Random isotopes in a harmonic pyrochlore lattice: the zero-point energy

Atoms of mass 1 on the infinite pyrochlore lattice (corner-sharing tetrahedra) have one displacement x each. A site has 6 neighbours. A bond costs ½K(x_i − x_j)², with K = 1, and each site has a tether ½x². Independently, with probability 1/4, each atom has its mass multiplied by 1/2.
Bound the quantum ground-state energy per atom, e, with ħ = 1.

Bounds and ranges, including those in percent, are rounded outwards (lower ends down, upper ends up). Gaps and other percentages come from the printed bounds.

Let ξ = 1 or 2 be the factor on an atom's inverse mass, so that ξ_k = ⟨ξᵏ⟩ = 5/4, 7/4, 11/4, 19/4, 35/4. With D the force-constant matrix in mass-weighted coordinates, e = ½ tr √D per atom. This is 1.296592 to 1.296593 if every ξ = 1, and 1.833658 to 1.833659 if every ξ = 2. It is jointly concave in the ξ's and, as a trace norm, jointly convex in their square roots. By Jensen's inequality, the uniform crystal with ξ = 5/4 gives e ≤ 1.4497, and that with ξ = 1.217 ≤ ⟨√ξ⟩² gives e ≥ 1.4303. The latter is also the energy of two pure domains, up to rounding.

At most μ₀ = 1 mode per atom can have ω > 0. The moments μ_k = tr Dᵏ per atom are sums over closed walks on the atoms. Staying has the weight 7/m, and stepping along a bond −K/m. Using one atom j times brings a factor ξ_j:
μ₁ = 7ξ₁ = 35/4
μ₂ = 49ξ₂ + 6ξ₁² = 761/8
μ₃ = 343ξ₃ + 126ξ₁ξ₂ − 12ξ₁³ = 19127/16
μ₄ = 2401ξ₄ + 1176ξ₁ξ₃ + 594ξ₂² − 276ξ₁²ξ₂ + 12ξ₁⁴ = 1058623/64
μ₅ = 16807ξ₅ + 10290ξ₁ξ₄ + 10500ξ₂ξ₃ − 1890ξ₁²ξ₃ − 1950ξ₁ξ₂² + 180ξ₁³ξ₂ = 15597995/64

Now 2e sums ω over the modes, and μ_k sums ω²ᵏ. By Hölder's inequality, e ≤ ½√(μ₀μ₁) ≤ 1.4791 and e ≥ ½√(μ₁³/μ₂) ≥ 1.3268. Polynomials that are nonnegative for ω ≥ 0 and have no odd power beyond ω, summed over the modes, do better:
(ω − 2)²(ω − 4)²(ω² + 12ω + 44) = ω⁶ − 48ω⁴ + 1200ω² − 3456ω + 2816 ≥ 0, so 6912e ≤ 2816μ₀ + 1200μ₁ − 48μ₂ + μ₃, or e ≤ 1.4389.
ω(ω − 3)²(ω − 4)²(61ω³ + 854ω² + 4309ω + 8232) = 61ω⁸ − 3194ω⁶ + 64621ω⁴ − 762480ω² + 1185408ω ≥ 0, so 2370816e ≥ 762480μ₁ − 64621μ₂ + 3194μ₃ − 61μ₄, or e ≥ 1.4062.

Such polynomials with n double roots need the moments up to μ_2n, and the best roots are Gauss nodes. The moments are exact, from an expansion in the fluctuations of ξ with the listed number of terms.
n | μ_2n/μ_(2n−1) | terms | e ≥ | e ≤ | gap/upper bound | seconds from n − 1 to n
2 | 13.8 | 370 | 1.4128 | 1.4360 | 1.6% | 0.005
3 | 15.3 | 3108 | 1.4270 | 1.4319 | 0.34% | 0.01
4 | 16.0 | 24306 | 1.43018 | 1.43140 | 0.085% | 0.05
5 | 16.4 | 186426 | 1.43092 | 1.43129 | 0.026% | 0.6
6 | 16.6 | 1408224 | 1.431140 | 1.431262 | 0.0085% | 6
In all, 1.431140 ≤ e ≤ 1.431262.

The random mixture lies 0.019% to 0.029% above two pure domains, so zero-point motion strictly favours demixing. At other probabilities, with n = 5 or the domains for the lower bound:
probability | μ₁ | μ₂ | e ≥ | e ≤ | excess over domains
0.1 | 7.7 | 70.96 | 1.350298 (domains) | 1.350518 | at most 0.017%
0.5 | 10.5 | 136 | 1.565382 | 1.565682 | 0.01% to 0.04%
0.75 | 12.25 | 177.625 | 1.699643 | 1.699809 | 0.014% to 0.025%
0.9 | 13.3 | 202.96 | 1.780062 | 1.780154 | 0.006% to 0.012%